Raising a lower bound with dressed operators: two C–C π bonds and one C–C σ bond of triacetylene with its C4–C5 bond stretched to 1.55 Å

Triacetylene (C₆H₂, SMILES C#CC#CC#C, with its heavy atoms numbered from the left), with its C4–C5 bond stretched from 1.35 to 1.55 Å. It lies along z. Bond lengths in Å: C3–C4 1.22. We keep 6 electrons in 6 localized RHF/6-31G orbitals, and freeze the other 32. Filled in the mean field: 1 = σ(C4–C5), 2 = πx(C3–C4), 3 = πy(C3–C4). Empty: 4 = σ*(C4–C5), 5 = πx*(C3–C4), 6 = πy*(C3–C4).

Let a_p and b_p remove an up and a down electron from orbital p, and E_pq = a_p†a_q + b_p†b_q. Then H = Σ h_pq E_pq + ½ Σ (pq|rs) (E_pq E_rs − δ_qr E_ps) is defined by these rounded integrals, with h_pq = h_qp and (pq|rs) = (qp|rs) = (rs|pq). Any others are set to zero. That can drop small repulsion integrals. With that and the rounding, this H is only a model of the active space. Energies are in millihartree.
h11 = −2887, h22 = −2445, h33 = −2445, h44 = −2047, h55 = −2124, h66 = −2124, h14 = −289, h25 = 204, h36 = 204
(11|11) = 674, (11|22) = 358, (11|33) = 358, (11|44) = 662, (11|55) = 388, (11|66) = 388, (22|22) = 467, (22|33) = 429, (22|44) = 372, (22|55) = 479, (22|66) = 444, (33|33) = 467, (33|44) = 372, (33|55) = 444, (33|66) = 479, (44|44) = 696, (44|55) = 406, (44|66) = 406, (55|55) = 513, (55|66) = 473, (66|66) = 513
(12|12) = 20, (13|13) = 20, (14|14) = 163, (15|15) = 27, (16|16) = 27, (23|23) = 19, (24|24) = 15, (25|25) = 136, (26|26) = 14, (34|34) = 15, (35|35) = 14, (36|36) = 136, (45|45) = 27, (46|46) = 27, (56|56) = 20
(11|25) = −116, (11|36) = −116, (22|14) = 80, (22|25) = 2, (22|36) = 2, (33|14) = 80, (33|25) = 2, (33|36) = 2, (44|25) = −121, (44|36) = −121, (55|14) = 92, (55|25) = 2, (55|36) = 2, (66|14) = 92, (66|25) = 2, (66|36) = 2
(12|15) = −22, (12|24) = 15, (12|45) = −21, (13|16) = −22, (13|34) = 15, (13|46) = −21, (14|25) = −39, (14|36) = −39, (15|24) = −18, (15|45) = 26, (16|34) = −18, (16|46) = 26, (23|56) = 17, (24|45) = −19, (25|36) = 108, (26|35) = 14, (34|46) = −19

E₀ is the lowest energy of this finite-basis H for 6 electrons with total spin 0. ⟨H⟩ is linear in the moments γ_pq = ⟨E_pq⟩ and Γ(pq|rs) = ⟨E_pq E_rs⟩ − δ_qr γ_ps, the spin-free one- and two-electron reduced density matrices (RDMs). As H is real, we can take the state to be real, with γ_pq = γ_qp and Γ(pq|rs) = Γ(rs|pq) = Γ(qp|sr). Minimizing ⟨H⟩ over all values of the moments that meet a chosen set of necessary conditions is a semidefinite program, and gives a lower bound (the variational 2-RDM method, or bootstrap).

Our operators are the excitations E_pq, the triplet excitations M_pq = √6 b_p†a_q, the singlet pairs S_pq = b_q a_p + b_p a_q, the triplet pairs T_pq = √6 a_q a_p, the hole pairs S† and T†, and c_p = √2 a_p and c†. The square roots only clear fractions. Averaging a state over all directions of its spin leaves γ and Γ unchanged, so we always do so, for trial states too. Then γ and Γ determine the averages of our operators' products, through ⟨a_p†a_q⟩ = γ_pq/2, ⟨a_p†b_r†b_s a_q⟩ = [2Γ(pq|rs) + Γ(ps|rq)]/6 and ⟨a_p†a_r†a_s a_q⟩ = [Γ(pq|rs) − Γ(ps|rq)]/6, and the same with a and b exchanged.

The N-representability conditions that we impose are:
- Sum rules, two for the number of electrons and one for the total spin: Σ γ_pp = 6, Σ_r Γ(pq|rr) = 5γ_pq and Σ_r Γ(pr|rq) = −γ_pq.
- The square O†O has ⟨O†O⟩ ≥ 0 for every real combination O of the operators in a chosen basis, so that their moment matrix ⟨A†B⟩ is positive semidefinite. It has a block for each type of operator, and the constant 1 counts as type E. Complete blocks give the P (S, T), Q (S†, T†) and G (E, M) conditions.

For a cubic operator O, the three-body terms cancel in the anticommutator {O†, O} = O†O + OO†, which we take as its square. So ⟨{O†, O}⟩ ≥ 0 is one more condition on the same moments (Erdahl). Cubic operators in the basis get blocks of their own, with entries ⟨{A†, B}⟩. The blocks Ec and Ma hold the products E_pq c_r (spin 1/2) and M_pq a_r (spin 3/2), and if complete they give the T2 condition. Sc and Ta hold S_pq c_r (spin 1/2) and T_pq a_r (spin 3/2), and give T1. Not all are independent, as S_pq c_r + S_qr c_p + S_rp c_q = 0.

This H is small enough to diagonalize, so we do that first. To make a trial state, we take the main kets of the exact lowest state, and optimize and round their amplitudes. This trial state, which we don't normalize, gives an upper bound. In its kets, pq creates the singlet pair a_p†b_q† + a_q†b_p†, and pp creates a_p†b_p†.
ψ = 1000|11 22 33⟩ − 124|11 22 66⟩ − 124|11 33 55⟩ − 88|22 33 44⟩ − 53|11 25 36⟩ + 34|11 55 66⟩ + 27|11 23 56⟩ − 21|12 33 45⟩ − 21|13 22 46⟩ − 16|11 22 55⟩ − 16|11 33 66⟩ + 12|22 44 66⟩ + 12|33 44 55⟩ − 11|22 33 55⟩ − 11|22 33 66⟩ − 6|11 22 44⟩ − 6|11 33 44⟩ + 5|25 36 44⟩ + 3|12 45 66⟩ + 3|13 46 55⟩ − 3|23 44 56⟩ − 3|44 55 66⟩ − 2|14 25 66⟩ − 2|14 36 55⟩
Its energy is U ≈ −9566.123, and its correlation energy, counted from its first ket, is 82. The orbitals hold 1.98, 1.95, 1.95, 0.02, 0.05 and 0.05 electrons. By the gap we mean U minus the lower bound, and by a gain or loss a rise or fall of the lower bound. We also use E₀ to judge our progress and decide when to stop.

We start with every linear and quadratic operator in the basis. The bound is then −9571.96.

The solver's cost grows with the size of the moment matrix, so here we add dressed operators: fixed combinations of up to 8 terms, each of which takes only one row. To find candidates, we take the matrix that each cubic block would have if it were complete, as 1 − θ times its value at the minimizer plus θ times its value in ψ. We search it for small submatrices with a negative eigenvalue, and round the lowest eigenvectors of the most promising. There are three ways to use each: imposing only its own square, adding it to the basis as one operator, so that it can mix with the others in its block, and adding each of its terms separately. Each way includes the one before. At each step we try each candidate as one operator, and keep the one that gains most. Afterwards we compare the three ways for the winner and a random sample of the others. Choices are made before rounding, and ties or very near ties are broken arbitrarily. Gains, losses and computed bounds follow from the rounded gaps, so a very small gain or loss shows as zero. Moments, matrix entries, weights and other diagnostics are each rounded from unrounded values, so they can disagree in the last digits, or show as zero when small. Numbers are computed in floating point unless they are called proved. Proved bounds are rounded outwards, and the windows between them come from the printed numbers, as do percentages. By the minimizer we mean the optimal moments, taken near their analytic centre if they aren't unique.

The dual solution is a certificate: it writes ⟨H⟩ as the bound plus nonnegative terms, such as weighted squares. A term's slack is its value in ψ, so the slacks add up to the gap and show where the bound, or ψ, falls short. In a tight certificate, an operator's square can therefore have a large weight only if the operator nearly annihilates ψ. A certificate's split into squares isn't unique, so squares that we quote in different places can come from different splits. If a square averages to −v at the minimizer, forcing it up to zero should raise the bound by about kv²/2, where k is its stiffness. A new operator often gains more than that, since it allows other squares too. One extra solve gives the stiffness of every square: 1/k = gᵀ(∇²Φ)⁻¹g, where g is the gradient of that average with respect to the independent moments, and Φ = −μ Σ log det is the interior-point solver's barrier, summed over the blocks and scalar inequalities, at the central path's point with μ = gap/200.

Step 1. The gap is 5.84. We try 14 candidates, and show 5.
Terms with most slack, taking at most one from each block: the square of E25 + E36 + 0.67 E22 − 2.73 + … with weight 174 has 1.1; the square of M14 − 0.5 M55 − 0.5 M66 − 0.46 M22 + … with weight 134 has 0.7.
The minimizer has Γ(44|44) = 0.022 (0.016 in ψ) and Γ(13|64) = 0.029 (0.022 in ψ; coefficient −42 in ⟨H⟩, counting every term with this moment). For A = M41a4 and B = M63a4,
⟨{A†, A}⟩ = 3γ44 − Γ(11|44) − 2Γ(14|41) − 3Γ(44|44) = 0.000
⟨{A†, B}⟩ = −2Γ(13|64) − Γ(14|63) = −0.039, ⟨{B†, B}⟩ = 3γ66 + Γ(33|44) − 2Γ(33|66) − Γ(34|43) − Γ(36|63) − 2Γ(44|66) − Γ(46|64) = 0.15
So O = A + 0.2B has ⟨{O†, O}⟩ = −0.010, against 0.0044 in ψ.
θ | O | ⟨{O†, O}⟩ | in ψ | k | kv²/2 | gain from its square | as one operator | as separate terms
0.7 | E21c4 − 0.3 E54c4 − 0.1 E12c4 − 0.1 E24c1 + 0.02 E51c1 | −0.012 | 0.0022 | 3000 | 0.22 | 0.20 | 0.20 | 0.31
0 | M41a4 + 0.2 M63a4 | −0.010 | 0.0044 | 6300 | 0.32 | 0.23 | 0.23 | 0.23
0 | M11a4 + 0.2 M21a5 + 0.2 M31a6 | −0.015 | 0.0019 | 14000 | 1.6 | 1.44 | 1.44 | 1.58
0 | M11a4 + 0.3 M31a6 | −0.010 | 0.0060 | 7200 | 0.36 | 0.24 | 0.24 | 0.40
0 | M11a4 + 0.3 M21a5 | −0.010 | 0.0060 | 7200 | 0.36 | 0.24 | 0.24 | 0.40
We keep M11a4 + 0.2 M21a5 + 0.2 M31a6. Since M31a6 puts an electron into the nearly full πy(C3–C4), and its adjoint puts an electron into the nearly full σ(C4–C5), both nearly annihilate ψ, and its square averages to only 0.15 there.

Step 2. The gap is 4.40. We try 15 candidates, and show 6.
Slack in each block or other part of the certificate, leaving out any that rounds to zero: E 2.86, M 0.34, S 0.37, S† 0.32, T 0.07, T† 0.17, Ma 0.27.
The off-diagonal moments that lower the minimizer's energy most, relative to ψ, are Γ(25|36) = −0.281 (−0.261 in ψ; coefficient 216 in ⟨H⟩), Γ(25|25) = −0.260 (−0.244 in ψ; coefficient 136 in ⟨H⟩) and Γ(36|36) = −0.260 (−0.244 in ψ; coefficient 136 in ⟨H⟩).
For A = E21c4, B = E54c4 and C = E12c4,
⟨{A†, A}⟩ = 2γ22 + Γ(11|44) + 2Γ(12|21) − Γ(22|44) = 0.0029
⟨{A†, B}⟩ = Γ(12|54) = 0.022, ⟨{B†, B}⟩ = γ55 + Γ(44|44) − Γ(44|55) = 0.070
⟨{A†, C}⟩ = 2Γ(12|12) = 0.019, ⟨{B†, C}⟩ = Γ(12|45) = 0.00, ⟨{C†, C}⟩ = 2γ11 − Γ(11|44) + 2Γ(12|21) + Γ(22|44) = 0.14
So O = A − 0.3B − 0.1C has ⟨{O†, O}⟩ = −0.0064, against 0.0024 in ψ.
θ | O | ⟨{O†, O}⟩ | in ψ | k | kv²/2 | gain from its square | as one operator | as separate terms
0 | E21c4 − 0.3 E54c4 − 0.1 E12c4 | −0.0064 | 0.0024 | 1700 | 0.03 | 0.03 | 0.03 | 0.03
0 | M42a4 − M52a5 − 0.4 M51a4 + 0.3 M32a3 − 0.3 M41a5 − 0.2 M62a6 | −0.026 | 0.0089 | 310 | 0.10 | 0.17 | 0.17 | 0.34
0.7 | M52a5 − 0.7 M42a4 − 0.5 M32a3 + 0.3 M41a5 | −0.018 | 0.0039 | 300 | 0.05 | 0.10 | 0.10 | 0.17
0 | S11c4 + 0.2 S13c6 − 0.2 S16c3 − 0.2 S22c4 − 0.2 S33c4 + 0.1 S12c5 | −0.021 | 0.0046 | 5000 | 1.1 | 0.70 | 0.70 | 1.12
0.7 | S11c4 + 0.3 S12c5 + 0.3 S13c6 − 0.2 S15c2 − 0.2 S16c3 − 0.2 S22c4 − 0.2 S33c4 | −0.025 | 0.0019 | 5900 | 1.8 | 1.12 | 1.12 | 1.54
0.7 | S11c4 − 0.1 S22c4 − 0.1 S33c4 | −0.014 | 0.0006 | 16000 | 1.6 | 1.11 | 1.11 | 1.11
We keep S11c4 + 0.3 S12c5 + 0.3 S13c6 − 0.2 S15c2 − 0.2 S16c3 − 0.2 S22c4 − 0.2 S33c4. Since S33c4 takes an electron from the nearly empty σ*(C4–C5), and its adjoint puts an electron into the nearly full πy(C3–C4), both nearly annihilate ψ, and its square averages to only 0.19 there.

Step 3. The gap is 3.28. We try 16 candidates, and show 6.
The minimizer has γ55 = 0.059 (0.053 in ψ). For A = S55c2, B = S14c5, C = S36c5 and D = S66c2,
⟨{A†, A}⟩ = 8 − 4γ22 − 8γ55 + 4Γ(22|55) + 4Γ(55|55) = 0.000
⟨{A†, B}⟩ = −2Γ(12|45) − 2Γ(15|42) = −0.008, ⟨{B†, B}⟩ = 4 − 2γ11 − 2γ44 − 2γ55 + 2Γ(11|44) + Γ(11|55) + 2Γ(14|41) + Γ(44|55) = 0.004
⟨{A†, C}⟩ = −2Γ(23|56) − 2Γ(26|53) = 0.016, ⟨{B†, C}⟩ = 2Γ(13|46) + 2Γ(16|43) = 0.008, ⟨{C†, C}⟩ = 4 − 2γ33 − 2γ55 − 2γ66 + Γ(33|55) + 2Γ(33|66) + 2Γ(36|63) + Γ(55|66) = 0.074
⟨{A†, D}⟩ = 4Γ(56|56) = 0.026, ⟨{B†, D}⟩ = 0, ⟨{C†, D}⟩ = 2Γ(25|63) = 0.148, ⟨{D†, D}⟩ = 8 − 4γ22 − 8γ66 + 4Γ(22|66) + 4Γ(66|66) = 0.28
So O = A + 0.9B − 0.8C + 0.3D has ⟨{O†, O}⟩ = −0.031, against 0.0019 in ψ.
θ | O | ⟨{O†, O}⟩ | in ψ | k | kv²/2 | gain from its square | as one operator | as separate terms
0.7 | E31c4 + 0.7 E34c1 − 0.5 E32c5 − 0.5 E35c2 − 0.5 E65c5 − 0.2 E64c4 | −0.0094 | 0.0022 | 1500 | 0.07 | 0.02 | 0.02 | 0.09
0 | M43a4 + 0.8 M61a4 + 0.5 M11a3 − 0.2 M41a6 − 0.2 M63a6 | −0.019 | 0.0060 | 320 | 0.06 | 0.02 | 0.02 | 0.05
0 | M43a4 + 0.7 M61a4 − 0.2 M41a6 | −0.012 | 0.0057 | 650 | 0.05 | 0.02 | 0.02 | 0.04
0 | S14c5 + 0.9 S55c2 − 0.8 S36c5 − 0.7 S45c1 + 0.3 S66c2 + 0.2 S44c2 | −0.051 | 0.0023 | 220 | 0.29 | 0.21 | 0.21 | 0.36
0.7 | S66c3 + 0.6 S14c6 − 0.2 S25c6 | −0.014 | 0.0010 | 450 | 0.04 | 0.03 | 0.03 | 0.04
0 | S55c2 + 0.9 S14c5 − 0.8 S36c5 + 0.3 S66c2 | −0.031 | 0.0019 | 360 | 0.17 | 0.17 | 0.17 | 0.23
We keep S14c5 + 0.9 S55c2 − 0.8 S36c5 − 0.7 S45c1 + 0.3 S66c2 + 0.2 S44c2.

Step 4. The gap is 3.07. We try 17 candidates, and show 5.
Slack by part: E 1.94, M 0.24, S 0.19, S† 0.07, T 0.10, T† 0.08, Ma 0.28, Sc 0.17.
Terms with most slack: the square of E25 + 0.95 E36 + 0.63 E55 − 2.54 + … with weight 188 has 1.0; the square of M11a4 + 0.2 M21a5 + 0.2 M31a6 with weight 146 has 0.28.
The minimizer has Γ(55|55) = 0.039 (0.032 in ψ) and Γ(35|53) = −0.057 (−0.049 in ψ; coefficient 14 in ⟨H⟩). For A = M52a5 and B = M32a3,
⟨{A†, A}⟩ = 3γ55 − Γ(22|55) − 2Γ(25|52) − 3Γ(55|55) = 0.006
⟨{A†, B}⟩ = −Γ(33|55) − 2Γ(35|53) = 0.024, ⟨{B†, B}⟩ = 3γ33 − Γ(22|33) − 2Γ(23|32) − 3Γ(33|33) = 0.030
So O = A − 0.6B has ⟨{O†, O}⟩ = −0.012, against 0.0072 in ψ.
θ | O | ⟨{O†, O}⟩ | in ψ | k | kv²/2 | gain from its square | as one operator | as separate terms
0 | E54c1 − 0.6 E51c4 + 0.5 E12c1 − 0.3 E21c1 + 0.25 E33c2 − 0.2 E44c2 − 0.2 E45c1 + 0.2 E66c2 | −0.018 | 0.0083 | 280 | 0.05 | 0.04 | 0.04 | 0.07
0 | M52a5 − 0.6 M32a3 | −0.012 | 0.0072 | 280 | 0.02 | 0.03 | 0.03 | 0.03
0.7 | M52a5 − 0.7 M32a3 + 0.4 M11a2 + 0.3 M62a6 + 0.3 M63a5 + 0.1 M41a5 + 0.01 M14a5 | −0.020 | 0.0013 | 190 | 0.04 | 0.12 | 0.12 | 0.24
0 | S22c5 − 0.2 S36c2 | −0.0068 | 0.0014 | 640 | 0.01 | 0.01 | 0.01 | 0.02
0 | S22c5 − 0.8 S35c6 + 0.3 S23c6 | −0.017 | 0.0042 | 260 | 0.04 | 0.03 | 0.03 | 0.06
We keep M52a5 − 0.7 M32a3 + 0.4 M11a2 + 0.3 M62a6 + 0.3 M63a5 + 0.1 M41a5 + 0.01 M14a5.

Step 5. The gap is 2.951. We try 13 candidates, and show 6.
The minimizer has γ55 = 0.059 (0.053 in ψ). For A = S55c2 and B = S56c3,
⟨{A†, A}⟩ = 8 − 4γ22 − 8γ55 + 4Γ(22|55) + 4Γ(55|55) = −0.007
⟨{A†, B}⟩ = 2Γ(23|56) = −0.014, ⟨{B†, B}⟩ = 4 − 2γ33 − 2γ55 − 2γ66 + Γ(33|55) + Γ(33|66) + 2Γ(55|66) + 2Γ(56|65) = 0.05
So O = A + 0.2B has ⟨{O†, O}⟩ = −0.011, against 0.0017 in ψ.
θ | O | ⟨{O†, O}⟩ | in ψ | k | kv²/2 | gain from its square | as one operator | as separate terms
0 | E26c2 − E36c3 + 0.9 E25c3 − 0.2 E23c5 − 0.1 E65c5 | −0.015 | 0.0067 | 410 | 0.046 | 0.052 | 0.052 | 0.059
0 | M22a3 − 0.8 M32a5 + 0.8 M63a6 + 0.4 M52a6 + 0.4 M53a5 + 0.2 M22a6 + 0.1 M41a6 | −0.030 | 0.011 | 120 | 0.054 | 0.078 | 0.078 | 0.166
0.7 | M63a6 + 0.9 M22a3 + 0.6 M11a3 + 0.4 M52a6 + 0.4 M53a5 + 0.1 M41a6 + 0.02 M14a6 | −0.023 | 0.0013 | 210 | 0.056 | 0.120 | 0.120 | 0.174
0.7 | M22a3 + 0.9 M11a3 + 0.5 M63a6 + 0.3 M52a6 + 0.02 M14a6 | −0.015 | 0.0014 | 380 | 0.043 | 0.071 | 0.071 | 0.095
0 | S25c6 − 0.5 S55c3 | −0.0080 | 0.0025 | 2200 | 0.070 | 0.066 | 0.066 | 0.070
0 | S55c2 + 0.2 S56c3 | −0.011 | 0.0017 | 1100 | 0.067 | 0.041 | 0.043 | 0.045
We keep M63a6 + 0.9 M22a3 + 0.6 M11a3 + 0.4 M52a6 + 0.4 M53a5 + 0.1 M41a6 + 0.02 M14a6.

Step 6. The gap is 2.831. We try 16 candidates, and show 5.
The minimizer has Γ(11|44) = 0.0015 (0.0037 in ψ). For A = S11c4 and B = S22c4,
⟨{A†, A}⟩ = 8 − 8γ11 − 4γ44 + 4Γ(11|11) + 4Γ(11|44) = −0.0030
⟨{A†, B}⟩ = 4Γ(12|12) = 0.012, ⟨{B†, B}⟩ = 8 − 8γ22 − 4γ44 + 4Γ(22|22) + 4Γ(22|44) = 0.20
So O = A − 0.1B has ⟨{O†, O}⟩ = −0.0034, against 0.0012 in ψ.
θ | O | ⟨{O†, O}⟩ | in ψ | k | kv²/2 | gain from its square | as one operator | as separate terms
0.7 | E31c4 − 0.3 E64c4 + 0.2 E35c2 − 0.1 E61c4 + 0.1 E65c5 − 0.04 E13c4 + 0.02 E61c1 | −0.0078 | 0.0016 | 2100 | 0.064 | 0.054 | 0.054 | 0.068
0.7 | E31c4 − 0.3 E64c4 + 0.02 E61c1 | −0.0072 | 0.0020 | 2000 | 0.052 | 0.041 | 0.041 | 0.041
0 | S46c1 − 0.2 S44c3 | −0.0059 | 0.0021 | 2800 | 0.049 | 0.036 | 0.036 | 0.040
0.7 | S46c1 − 0.9 S14c6 − 0.7 S33c6 − 0.5 S25c6 − 0.3 S44c3 + 0.3 S55c3 + 0.2 S25c3 | −0.040 | 0.0038 | 180 | 0.14 | 0.102 | 0.102 | 0.154
0 | S11c4 − 0.1 S22c4 | −0.0034 | 0.0012 | 7400 | 0.043 | 0.038 | 0.085 | 0.146
We keep S46c1 − 0.9 S14c6 − 0.7 S33c6 − 0.5 S25c6 − 0.3 S44c3 + 0.3 S55c3 + 0.2 S25c3.

Step 7. The gap is 2.729. We try 17 candidates, and show 5.
The minimizer has Γ(22|33) = 3.793 (3.813 in ψ). For A = T12a4, B = T14a5 and C = T23a6,
⟨{A†, A}⟩ = 6 − 3γ11 − 3γ22 − 3γ44 + Γ(11|22) + Γ(11|44) − Γ(12|21) − Γ(14|41) + Γ(22|44) − Γ(24|42) = −0.0016
⟨{A†, B}⟩ = 3γ25 − Γ(11|25) + Γ(12|51) + Γ(24|45) − Γ(25|44) = 0.0018, ⟨{B†, B}⟩ = 6 − 3γ11 − 3γ44 − 3γ55 + Γ(11|44) + Γ(11|55) − Γ(14|41) − Γ(15|51) + Γ(44|55) − Γ(45|54) = 0
⟨{A†, C}⟩ = −Γ(13|46) + Γ(16|43) = −0.0015, ⟨{B†, C}⟩ = 0, ⟨{C†, C}⟩ = 6 − 3γ22 − 3γ33 − 3γ66 + Γ(22|33) + Γ(22|66) − Γ(23|32) − Γ(26|62) + Γ(33|66) − Γ(36|63) = 0
So O = A − 0.5B + 0.5C has ⟨{O†, O}⟩ = −0.0049, against 0.0023 in ψ.
θ | O | ⟨{O†, O}⟩ | in ψ | k | kv²/2 | gain from its square | as one operator | as separate terms
0.7 | M33a6 − 0.5 M44a6 − 0.5 M55a6 + 0.1 M13a4 − 0.01 M41a3 | −0.015 | 0.0011 | 430 | 0.048 | 0.056 | 0.077 | 0.084
0 | S66c3 − 0.8 S13c4 + 0.6 S14c3 − 0.3 S25c6 + 0.2 S11c6 | −0.018 | 0.0026 | 510 | 0.083 | 0.113 | 0.113 | 0.132
0 | S66c3 − 0.8 S13c4 − 0.3 S25c6 + 0.2 S11c6 | −0.013 | 0.0038 | 770 | 0.065 | 0.082 | 0.083 | 0.124
0 | T12a4 − 0.5 T14a5 + 0.5 T23a6 | −0.0049 | 0.0023 | 2700 | 0.032 | 0.040 | 0.040 | 0.042
0 | T12a4 − 0.7 T14a5 | −0.0040 | 0.0043 | 1800 | 0.014 | 0.020 | 0.020 | 0.021
We keep S66c3 − 0.8 S13c4 + 0.6 S14c3 − 0.3 S25c6 + 0.2 S11c6.

Step 8. The gap is 2.616. We try 17 candidates, and show 5.
The minimizer has Γ(15|51) = −0.056 (−0.051 in ψ; coefficient 27 in ⟨H⟩) and Γ(12|51) = 0.0027 (0.0000 in ψ; coefficient −44 in ⟨H⟩). For A = E51c4, B = E24c1, C = E53c6 and D = E24c4,
⟨{A†, A}⟩ = 2γ55 + Γ(11|44) + 2Γ(15|51) − Γ(44|55) = 0.0008
⟨{A†, B}⟩ = −γ25 − Γ(12|51) − Γ(24|45) = −0.0024, ⟨{B†, B}⟩ = 2γ22 − Γ(11|22) + Γ(11|44) + 2Γ(24|42) = 0.0018
⟨{A†, C}⟩ = Γ(13|46) = 0.0025, ⟨{B†, C}⟩ = 0, ⟨{C†, C}⟩ = 2γ55 + Γ(33|66) + 2Γ(35|53) − Γ(55|66) = 0.009
⟨{A†, D}⟩ = Γ(15|24) = 0.035, ⟨{B†, D}⟩ = −Γ(12|24) − Γ(14|22) + Γ(14|44) = 0.002, ⟨{C†, D}⟩ = 0, ⟨{D†, D}⟩ = γ22 − Γ(22|44) + Γ(44|44) = 1.93
So O = A + 0.6B − 0.2C − 0.02D has ⟨{O†, O}⟩ = −0.0027, against 0.0046 in ψ.
θ | O | ⟨{O†, O}⟩ | in ψ | k | kv²/2 | gain from its square | as one operator | as separate terms
0 | E51c4 + 0.6 E24c1 − 0.2 E53c6 − 0.02 E24c4 | −0.0027 | 0.0046 | 2100 | 0.008 | 0.006 | 0.006 | 0.007
0.7 | M33a6 − M63a6 − 0.5 M44a6 − 0.5 M55a6 − 0.3 M53a5 + 0.12 M13a4 − 0.1 M41a6 − 0.01 M14a6 | −0.0091 | 0.0027 | 260 | 0.011 | 0.013 | 0.028 | 0.045
0.7 | S55c2 + 0.7 S14c2 − 0.4 S22c5 − 0.2 S36c5 + 0.1 S11c5 − 0.06 S44c2 | −0.010 | 0.0015 | 980 | 0.049 | 0.036 | 0.038 | 0.074
0 | S11c4 + 0.9 S44c1 + 0.3 S16c3 − 0.2 S25c1 − 0.1 S22c4 | −0.0055 | 0.0054 | 2900 | 0.044 | 0.044 | 0.113 | 0.150
0 | T25a6 − 0.8 T14a6 + 0.4 T23a5 | −0.0023 | 0.0021 | 2600 | 0.007 | 0.006 | 0.006 | 0.006
We keep S11c4 + 0.9 S44c1 + 0.3 S16c3 − 0.2 S25c1 − 0.1 S22c4.

Step 9. The gap is 2.503. We try 16 candidates, and show 6.
The minimizer has Γ(16|61) = −0.055 (−0.051 in ψ; coefficient 27 in ⟨H⟩) and Γ(13|61) = 0.0018 (0.0000 in ψ; coefficient −44 in ⟨H⟩). For A = E61c4, B = E34c1, C = E16c4 and D = E34c4,
⟨{A†, A}⟩ = 2γ66 + Γ(11|44) + 2Γ(16|61) − Γ(44|66) = 0.00233
⟨{A†, B}⟩ = −γ36 − Γ(13|61) − Γ(34|46) = −0.00156, ⟨{B†, B}⟩ = 2γ33 − Γ(11|33) + Γ(11|44) + 2Γ(34|43) = 0.0013
⟨{A†, C}⟩ = 2Γ(16|16) = −0.069, ⟨{B†, C}⟩ = −Γ(13|16) = −0.002, ⟨{C†, C}⟩ = 2γ11 − Γ(11|44) + 2Γ(16|61) + Γ(44|66) = 3.85
⟨{A†, D}⟩ = Γ(16|34) = 0.037, ⟨{B†, D}⟩ = −Γ(13|34) − Γ(14|33) + Γ(14|44) = 0.001, ⟨{C†, D}⟩ = Γ(16|43) = 0.00, ⟨{D†, D}⟩ = γ33 − Γ(33|44) + Γ(44|44) = 1.93
So O = A + 0.7B + 0.02C − 0.02D has ⟨{O†, O}⟩ = −0.0012, against 0.0054 in ψ.
θ | O | ⟨{O†, O}⟩ | in ψ | k | kv²/2 | gain from its square | as one operator | as separate terms
0 | E61c4 + 0.7 E34c1 + 0.02 E16c4 − 0.02 E34c4 | −0.0012 | 0.0054 | 1400 | 0.001 | 0.002 | 0.002 | 0.002
0.7 | M23a6 − 0.9 M11a2 + 0.9 M32a3 − 0.7 M21a4 − 0.6 M63a5 + 0.5 M22a5 − 0.4 M62a6 − 0.01 M14a5 | −0.024 | 0.0040 | 130 | 0.037 | 0.051 | 0.053 | 0.098
0.7 | M11a2 − M32a3 − 0.9 M23a6 + 0.7 M21a4 − 0.5 M22a5 + 0.4 M63a5 | −0.018 | 0.0031 | 220 | 0.036 | 0.050 | 0.053 | 0.086
0 | M11a4 + 0.2 M31a6 + 0.14 M21a5 − 0.07 M61a6 | −0.0012 | 0.0017 | 33000 | 0.024 | 0.026 | 0.053 | 0.070
0.7 | S22c5 + 0.6 S36c5 − 0.5 S66c2 − 0.45 S56c3 − 0.4 S55c2 − 0.3 S14c5 + 0.3 S23c6 − 0.1 S11c5 | −0.017 | 0.0021 | 300 | 0.043 | 0.063 | 0.065 | 0.151
0 | T23a6 + 0.7 T12a4 | −0.0018 | 0.0017 | 3100 | 0.005 | 0.004 | 0.004 | 0.005
We keep S22c5 + 0.6 S36c5 − 0.5 S66c2 − 0.45 S56c3 − 0.4 S55c2 − 0.3 S14c5 + 0.3 S23c6 − 0.1 S11c5.

Step 10. The gap is 2.438. We try 15 candidates, and show 4.
The minimizer has Γ(22|33) = 3.797 (3.813 in ψ) and γ66 = 0.0562 (0.0528 in ψ). For A = T23a6 and B = T12a4,
⟨{A†, A}⟩ = 6 − 3γ22 − 3γ33 − 3γ66 + Γ(22|33) + Γ(22|66) − Γ(23|32) − Γ(26|62) + Γ(33|66) − Γ(36|63) = 0.0012
⟨{A†, B}⟩ = −Γ(13|46) + Γ(16|43) = −0.0033, ⟨{B†, B}⟩ = 6 − 3γ11 − 3γ22 − 3γ44 + Γ(11|22) + Γ(11|44) − Γ(12|21) − Γ(14|41) + Γ(22|44) − Γ(24|42) = 0.0019
So O = A + 0.9B has ⟨{O†, O}⟩ = −0.0032, against 0.0018 in ψ.
θ | O | ⟨{O†, O}⟩ | in ψ | k | kv²/2 | gain from its square | as one operator | as separate terms
0 | M33a6 − 0.5 M44a6 − 0.5 M55a6 − 0.3 M11a3 + 0.1 M13a4 | −0.0060 | 0.0024 | 600 | 0.011 | 0.018 | 0.032 | 0.036
0 | S66c3 − 0.8 S33c6 + 0.5 S14c6 − 0.3 S46c1 + 0.2 S25c3 − 0.2 S25c6 + 0.1 S11c6 | −0.012 | 0.0024 | 480 | 0.035 | 0.053 | 0.071 | 0.142
0 | S66c3 + 0.7 S14c6 − 0.7 S33c6 − 0.2 S25c6 + 0.1 S11c6 | −0.0088 | 0.0041 | 630 | 0.024 | 0.039 | 0.048 | 0.073
0 | T23a6 + 0.9 T12a4 | −0.0032 | 0.0018 | 2700 | 0.014 | 0.013 | 0.013 | 0.014
We keep S66c3 − 0.8 S33c6 + 0.5 S14c6 − 0.3 S46c1 + 0.2 S25c3 − 0.2 S25c6 + 0.1 S11c6.

With 10 dressed operators, the bound is −9568.490 and the gap is 2.367. We stop here to keep the program small. The operators' squares alone would leave a gap of 2.510, and their separate terms (47 operators) would leave 1.955.
For comparison, a greedy search with up to 10 plain operators, which also adds many operators at once and prunes them, picks these, with the gap after each: M11a4, M21a5 and M31a6 → 4.26; S11c4, S22c4 and S33c4 → 3.16; T12a5 and T13a6 → 2.899; S44c1 → 2.838. It takes one more step, to a gap of 2.816 with 10 operators added in all, but we undo it because it gains less per operator than this search's threshold for a last step, about 1.4% of the gap. For the dressed operators the threshold was 0.5%, so the comparison isn't on equal terms.

Completing every cubic block would leave a gap of 0.632.

The sum-of-squares certificate for the conditions that we chose, rounded to rational numbers and verified in exact arithmetic, proves E₀ ≥ −9568.491. These are some of its main squares:
weight | operator | slack
383 | E14 − 0.1 E25 + 0.09 E41 − 0.09 E36 + … | 0.08
196 | E25 + 0.73 E36 + 0.54 E22 − 2.13 + … | 0.80
86 | E36 + 0.2 E55 + 0.19 E22 − 0.74 + … | 0.22
85 | S11† + 0.43 S22† + 0.37 S33† + 0.09 S44† + … | 0.06
79 | M14 − 0.32 M25 − 0.29 M36 − 0.1 M41 + … | 0.05
37 | S55 + 0.26 S14 + 0.13 S22 + 0.05 S36 + … | 0.07
To see why E14 and E41 go together, note that E14|22 33 44⟩ = E41|11 22 33⟩. These kets have amplitudes −88 and 1000 in ψ, so they cancel in E14 + 0.088 E41. Its square averages to 0.0019 in ψ, against 0.017 for E14 alone.
The sum E22 + E55 counts the electrons in πx(C3–C4) and πx*(C3–C4) together, and that number fluctuates much less than its parts: its variance is 0.0025 in ψ, against 0.082 for E55 alone.
Note that S11†|22 33 44⟩ = S44†|11 22 33⟩. These kets have amplitudes −88 and 1000 in ψ, so they cancel in S11† + 0.088 S44†. Its square averages to 0.0010 in ψ, against 0.032 for S11† alone.

With the trial state, we have proved −9568.491 ≤ E₀ ≤ −9566.123, a window of 2.368, or 2.9% of ψ's correlation energy. Our earlier diagonalization gave E₀ ≈ −9566.239, so the lower bound is off by 2.252 and the upper by 0.116.